Ising model on the hcp lattice, with J₁, J₁′, J₂, J₄, J₄′ and h

The infinite hcp lattice consists of the integer points (x, y, z) with x − y ≡ 0 mod 3 for even z and x − y ≡ 1 mod 3 for odd z, with metric R² = x² + xy + y² + 2z². Each site has a spin σ = ±1, and H = Σ J σᵢσⱼ − Σ h σᵢ, counting each pair once, with couplings labelled by symmetry class.

class | R² | example | pairs per site
1 | 3 | (0,0,0) to (1,1,0), Δz = 0 | 3
1′ | 3 | (0,0,0) to (1,0,1), Δz = ±1 | 3
2 | 6 | (0,0,0) to (0,2,1) | 3
4 | 9 | (0,0,0) to (2,1,1), Δz = ±1 | 6
4′ | 9 | (0,0,0) to (3,0,0), Δz = 0 | 3

Bound the ground-state energy per site, E₀, for (J₁, J₁′, J₂, J₄, J₄′, h) = (4, −4, 4, 4, 3, 48), (3, 1, 1, −1, 1, 26), (3, −1, 1, 1, 1, 37) and (5, −1, 2, 2, −1, 19).

With spatial averages M = ⟨σ⟩ and C = ⟨σᵢσⱼ⟩, the energy per site is E = 3J₁C₁ + 3J₁′C₁′ + 3J₂C₂ + 6J₄C₄ + 3J₄′C₄′ − hM. An inequality that holds in every state of a small cluster can be averaged over all the cluster's symmetry images. That makes it a linear constraint on these moments in any configuration, periodic or not. Below, a, b, c, … are the values on a cluster's sites, in order, and brackets give the classes of their pairs. Each step adds a constraint that the last optimum violates, and minimizes E again. The steps were picked from a wider search, with the final certificate known.

For (4, −4, 4, 4, 3, 48), E = −48M + 12C₁ − 12C₁′ + 12C₂ + 24C₄ + 9C₄′. Term by term, E ≥ −117 at the moments (M, C₁, C₁′, C₂, C₄, C₄′) = (1, −1, 1, −1, −1, −1).
On the pair a (0,0,0), b (2,1,1) [in class 4], L₁ = ⟨(1−a)(1−b)⟩ = 1 − 2M + C₄ ≥ 0. It was −2 at the last optimum; now linear programming gives E ≥ −69 at (1, −1, 1, −1, 1, −1).
On (0,0,0), (3,0,0) [in class 4′], L₂ = ⟨(1−a)(1−b)⟩ = 1 − 2M + C₄′ ≥ 0. It was −2, but (0, −1, 1, −1, −1, −1) still reaches −69.
On the equilateral triangle a (0,0,0), b (1,1,0), c (1,0,1) [ab in class 1; ac, bc in 1′], ⟨(a+b−c)²⟩ = 3 + 2C₁ − 4C₁′ ≥ 1, as the sum is odd, so L₃ = 1 + C₁ − 2C₁′ ≥ 0. It was −2; now E ≥ −57 at (0, −1, 0, −1, −1, −1).
On (0,0,0), (−1,2,0), (2,1,1) [ab in 1; ac, bc in 4], (a+b+c)² ≥ 1 gives L₄ = 1 + C₁ + 2C₄ ≥ 0. It was −2; now E ≥ −48 at (1/2, −1, 0, −1, 0, 0).
On (0,0,0), (0,2,1) [in class 2], L₅ = ⟨(1−a)(1−b)⟩ = 1 − 2M + C₂ ≥ 0. It was −1; now E ≥ −45 at (0, 1, 1, −1, −1, −1).
On (0,0,0), (3,0,0), (0,3,0) [all pairs in class 4′], (a+b+c)² ≥ 1 gives L₆ = 1 + 3C₄′ ≥ 0. It was −2; now E ≥ −39 at (1/3, −1/3, 1/3, −1/3, −1/3, −1/3).
On the tetrahedron a (2,−1,0), b (0,0,0), c (3,0,0), d (0,2,1) [ab, ac in 1; bd in 2; ad, cd in 4; bc in 4′], ⟨(a+b+c+d−1)²⟩ = 5 − 8M + 4C₁ + 2C₂ + 4C₄ + 2C₄′ ≥ 1, so L₇ = 2 − 4M + 2C₁ + C₂ + 2C₄ + C₄′ ≥ 0. It was −4/3, but (1/9, 5/9, 7/9, −7/9, −7/9, −1/3) still reaches −39.
On (0,0,0), (1,1,0), (0,−1,1) [ab in 1; ac in 1′; bc in 4], (b+c−a)² ≥ 1 gives L₈ = 1 − C₁ − C₁′ + C₄ ≥ 0. It was −10/9; now E ≥ −33 at (2/5, 1/5, 3/5, −1/5, −1/5, −1/5).
On the tetrahedron a (0,0,0), b (1,1,0), c (2,1,1), d (0,2,1) [ab, cd in 1; bc, bd in 1′; ad in 2; ac in 4], ⟨(a−b+c+d−1)²⟩ = 5 − 4M − 4C₁′ + 2C₂ + 2C₄ ≥ 1, so L₉ = 2 − 2M − 2C₁′ + C₂ + C₄ ≥ 0. It was −2/5; now E ≥ −31 at (1/3, 1/9, 5/9, 1/9, −1/3, −1/3).
The certificate is E + 31 = 3L₁ + 2L₂ + 7L₇ + 2L₈ + 5L₉, in which no term is negative. From above, a search of periodic cells suggests σ = −1 only at (2,−1,0), (0,0,0), (4,1,0), (0,−1,1), (1,0,1), (5,1,1), with periods (0,0,2), (3,3,0), (−3,6,0) (18-site cell). Per cell 24 of 54, 12 of 54, 24 of 54, 72 of 108 and 36 of 54 pairs are antiparallel, which matches the optimum, so E₀ = −31.
Relative to the ordering energy (a uniformly random configuration’s energy minus this one’s), 31, the gap went 277%, 123%, 123%, 84%, 55%, 45%, 26%, 26%, 6.5%, 0, and dropping one constraint reopens it to 13% (L₁), 26% (L₇) or 6.5% (L₉). Dropping just L₂ or L₈ costs nothing. For general couplings the multipliers are (h − 6J₂ − 6J₄′)/2 on L₁, (12J₄′ + h − 4J₁ − 2J₁′ − 4J₂ − 12J₄)/6 on L₂, J₁ − J₁′ − 2J₂ on L₃, (4J₁ + 2J₁′ + 4J₂ + 12J₄ + 6J₄′ − h)/6 on L₇, (12J₄ + 6J₄′ − 2J₁ − J₁′ − 2J₂ − h)/3 on L₈ and (14J₂ + h − 4J₁ − 2J₁′ − 12J₄ − 6J₄′)/6 on L₉. Varying J₁′ alone, the proof holds for −25 ≤ J₁′ ≤ −4. Below −25 the structure is beaten by σ = +1 everywhere, with moments (1, 1, 1, 1, 1, 1).

For (3, 1, 1, −1, 1, 26), E = −26M + 9C₁ + 3C₁′ + 3C₂ − 6C₄ + 3C₄′. With L₁ to L₉, E ≥ −38 at (1, −1, −1, 1, 1, 1).
On (0,0,0), (1,1,0) [in class 1], L₁₀ = ⟨(1−a)(1−b)⟩ = 1 − 2M + C₁ ≥ 0. It was −2; now E ≥ −68/3 at (1/3, −1/3, −1, −1/3, 1, −1/3).
On the sites of L₄, (a+b−c)² ≥ 1 gives L₁₁ = 1 + C₁ − 2C₄ ≥ 0. It was −4/3; now E ≥ −20 at (1, 1, −1, 1, 1, 1).
On (0,0,0), (1,0,1) [in class 1′], L₁₂ = ⟨(1−a)(1−b)⟩ = 1 − 2M + C₁′ ≥ 0. It was −2; now E ≥ −50/3 at (1/3, −1/3, −1/3, −1/3, 1/3, −1/3).
On the centred triangle a (0,0,0), b (3,0,0), c (1,1,0), d (0,3,0) [ac, bc, cd in 1; ab, ad, bd in 4′], ⟨(a+b+c+d−1)²⟩ = 5 − 8M + 6C₁ + 6C₄′ ≥ 1, so L₁₃ = 2 − 4M + 3C₁ + 3C₄′ ≥ 0. It was −4/3; now E ≥ −16 at (1/2, 0, 0, 0, 1/2, 0).
On a (0,0,0), b (1,1,0), c (−1,2,0), d (1,0,1), e (0,2,1) [ab, ac, bc, de in 1; ad, bd, be, ce in 1′; ae, cd in 2], ⟨(a+b+c+d+e−2)²⟩ = 9 − 20M + 8C₁ + 8C₁′ + 4C₂ ≥ 1, so L₁₄ = 2 − 5M + 2C₁ + 2C₁′ + C₂ ≥ 0. It was −1/2; now E ≥ −78/5 at (3/5, 1/5, 1/5, 1/5, 3/5, 1/5).
On the regular octahedron a (0,0,0), b (1,1,0), c (−1,2,0), d (1,0,1), e (−1,1,1), f (0,2,1) [ab, ac, bc, de, df, ef in 1; ad, ae, bd, bf, ce, cf in 1′; af, be, cd in 2], ⟨(a+b+c+d+e+f−3)²⟩ = 15 − 36M + 12C₁ + 12C₁′ + 6C₂ ≥ 1, so L₁₅ = 7 − 18M + 6C₁ + 6C₁′ + 3C₂ ≥ 0. It was −4/5; now E ≥ −46/3 at (2/3, 1/3, 1/3, 1/3, 2/3, 1/3).
The certificate is E + 46/3 = 3L₂ + 2L₅ + 4L₁₀ + 3L₁₁ + L₁₂ + (1/3)L₁₅. Take σ = −1 only where 4x − y ≡ 0, 7 mod 18 (12-site cell). Per cell 12 of 36, 12 of 36, 12 of 36, 12 of 72 and 12 of 36 pairs are antiparallel, which matches the optimum, so E₀ = −46/3.
Relative to the ordering energy, 46/3, the gap went 148%, 48%, 30%, 8.7%, 4.3%, 1.7%, 0, and dropping one constraint reopens it to 17% (L₂), 7.5% (L₅), 8.7% (L₁₀), 17% (L₁₁), 4.3% (L₁₂) or 1.7% (L₁₅). The simpler choice of σ = +1 everywhere has moments (1, 1, 1, 1, 1, 1), so the certificate's nonzero term is L₁₅ = 4, and it lies (1/3)·4 = 4/3 above the lower bound.

For (3, −1, 1, 1, 1, 37), E = −37M + 9C₁ − 3C₁′ + 3C₂ + 6C₄ + 3C₄′. With L₁ to L₁₅, E ≥ −20 at (1/2, 0, 1/2, 0, 0, 0).
On the regular tetrahedron a (2,−1,0), b (0,0,0), c (1,1,0), d (1,0,1) [ab, ac, bc in 1; ad, bd, cd in 1′], ⟨(a+b+c−d−1)²⟩ = 5 − 4M + 6C₁ − 6C₁′ ≥ 1, so L₁₆ = 2 − 2M + 3C₁ − 3C₁′ ≥ 0. It was −1/2; now E ≥ −39/2 at (1/2, 0, 1/3, 0, 0, 0).
On a (0,0,0), b (−2,1,0), c (1,1,0), d (−1,2,0), e (0,−1,1), f (1,0,1), g (0,2,1) [ab, ac, ad, bd, cd, ef, fg in 1; ae, af, cf, cg, dg in 1′; ag, be, df in 2; bf, bg, ce, de in 4; bc, eg in 4′], ⟨(a+b+c+d+e+f+g−4)²⟩ = 23 − 56M + 14C₁ + 10C₁′ + 6C₂ + 8C₄ + 4C₄′ ≥ 1, so L₁₇ = 11 − 28M + 7C₁ + 5C₁′ + 3C₂ + 4C₄ + 2C₄′ ≥ 0. It was −4/3; now E ≥ −155/8 at (5/8, 1/4, 1/2, 1/4, 1/4, 1/4).
The certificate is E + 155/8 = (45/8)L₁ + (45/16)L₂ + (87/32)L₅ + (39/8)L₁₀ + (37/32)L₁₆ + (3/32)L₁₇. Take σ = −1 only where 4x − y ≡ 0, 1 mod 18 (12-site cell). Per cell 12 of 36, 8 of 36, 12 of 36, 24 of 72 and 12 of 36 pairs are antiparallel, and the moments are (2/3, 1/3, 5/9, 1/3, 1/3, 1/3), so −155/8 ≤ E₀ ≤ −58/3. The gap, (3/32)·(4/9) = 1/24, comes from L₁₇ = 4/9. The search did not close it.
Relative to the ordering energy, 58/3, the gap went 3.4%, 0.86%, 0.22%, and dropping one constraint widens it to 8.6% (L₁), 19% (L₂), 3.4% (L₅), 3.8% (L₁₀), 2.9% (L₁₆) or 0.86% (L₁₇). The simpler choice of σ = +1 everywhere has moments (1, 1, 1, 1, 1, 1), so the certificate's nonzero term is L₁₇ = 4, and it lies (3/32)·4 = 3/8 above the lower bound.

For (5, −1, 2, 2, −1, 19), E = −19M + 15C₁ − 3C₁′ + 6C₂ + 12C₄ − 3C₄′. With L₁ to L₁₇, E ≥ −41/2 at (0, −7/12, 1/12, −1, −5/24, 1).
On (0,0,0), (1,1,0), (−1,2,0) [all pairs in class 1], (a+b+c)² ≥ 1 gives L₁₈ = 1 + 3C₁ ≥ 0. It was −3/4; now E ≥ −262/13 at (3/13, −1/3, 7/39, −7/13, −1/3, 1).
On (0,0,0), (0,3,0), (1,0,1) [ac in 1′; bc in 4; ab in 4′], (b+c−a)² ≥ 1 gives L₁₉ = 1 − C₁′ + C₄ − C₄′ ≥ 0. It was −20/39; now E ≥ −18 at (1/7, −1/3, 1/21, −5/7, −1/3, 13/21).
On the rectangle a (2,−1,0), b (0,0,0), c (2,1,1), d (0,2,1) [ab, cd in 1; ac, bd in 2; ad, bc in 4], ⟨(a+b+c+d−1)²⟩ = 5 − 8M + 4C₁ + 4C₂ + 4C₄ ≥ 1, so L₂₀ = 1 − 2M + C₁ + C₂ + C₄ ≥ 0. It was −2/3; now E ≥ −46/3 at (1/3, −1/3, 1/9, 1/3, −1/3, 5/9).
On the tetrahedron a (0,0,0), b (1,0,1), c (2,1,1), d (0,2,1) [bc, bd, cd in 1; ab in 1′; ad in 2; ac in 4], ⟨(a+b+c+d−1)²⟩ = 5 − 8M + 6C₁ + 2C₁′ + 2C₂ + 2C₄ ≥ 1, so L₂₁ = 2 − 4M + 3C₁ + C₁′ + C₂ + C₄ ≥ 0. It was −2/9; now E ≥ −325/22 at (7/22, −3/11, 2/11, 3/11, −4/11, 5/11).
On a (2,−1,0), b (0,0,0), c (1,1,0), d (2,2,0), e (0,3,0), f (1,0,1), g (−1,1,1), add these lines, whose means follow the arrows:
  −2(a + c + e + g) → −8M
  2(ac + ce) + ab + de → 6C₁
  −(af + bf) → −2C₁′
  2cg → 2C₂
  2(ag + eg) + df + ef → 6C₄
  −(ad + be) → −2C₄′
  ae − bd → 0, in a further class 6, with R² = 12
Over 2⁷ states the least sum is −6, so L₂₂ = 3 − 4M + 3C₁ − C₁′ + C₂ + 3C₄ − C₄′ ≥ 0. It was −6/11; now E ≥ −53/4 at (1/4, −1/3, 1/6, −1/3, 1/6, 1).
The certificate is E + 53/4 = (1/8)L₁₆ + (5/8)L₁₈ + (21/8)L₂₀ + (3/8)L₂₁ + 3L₂₂. Take σ = −1 only where x + y + 4z ≡ 0, 2, 5 mod 8 (16-site cell). Per cell 32 of 48, 20 of 48, 28 of 48, 48 of 96 and 8 of 48 pairs are antiparallel, and the moments are (1/4, −1/3, 1/6, −1/6, 0, 2/3), so E₀ = −53/4.
Relative to the ordering energy, 53/4, the gap went 55%, 52%, 36%, 16%, 11%, 0, and dropping one constraint reopens it to 0.63% (L₁₆), 9.4% (L₁₈), 11% (L₂₀), 0.63% (L₂₁) or 11% (L₂₂). The simpler choice of σ = −1 only where y ≡ 0, 1 mod 4 (8-site cell) has moments (0, −1/3, 1/3, −1/3, −1/3, 1/3), so the certificate's nonzero term is L₂₁ = 2/3, and it lies (3/8)·(2/3) = 1/4 above the lower bound.

The searches whose results were kept took 1 s.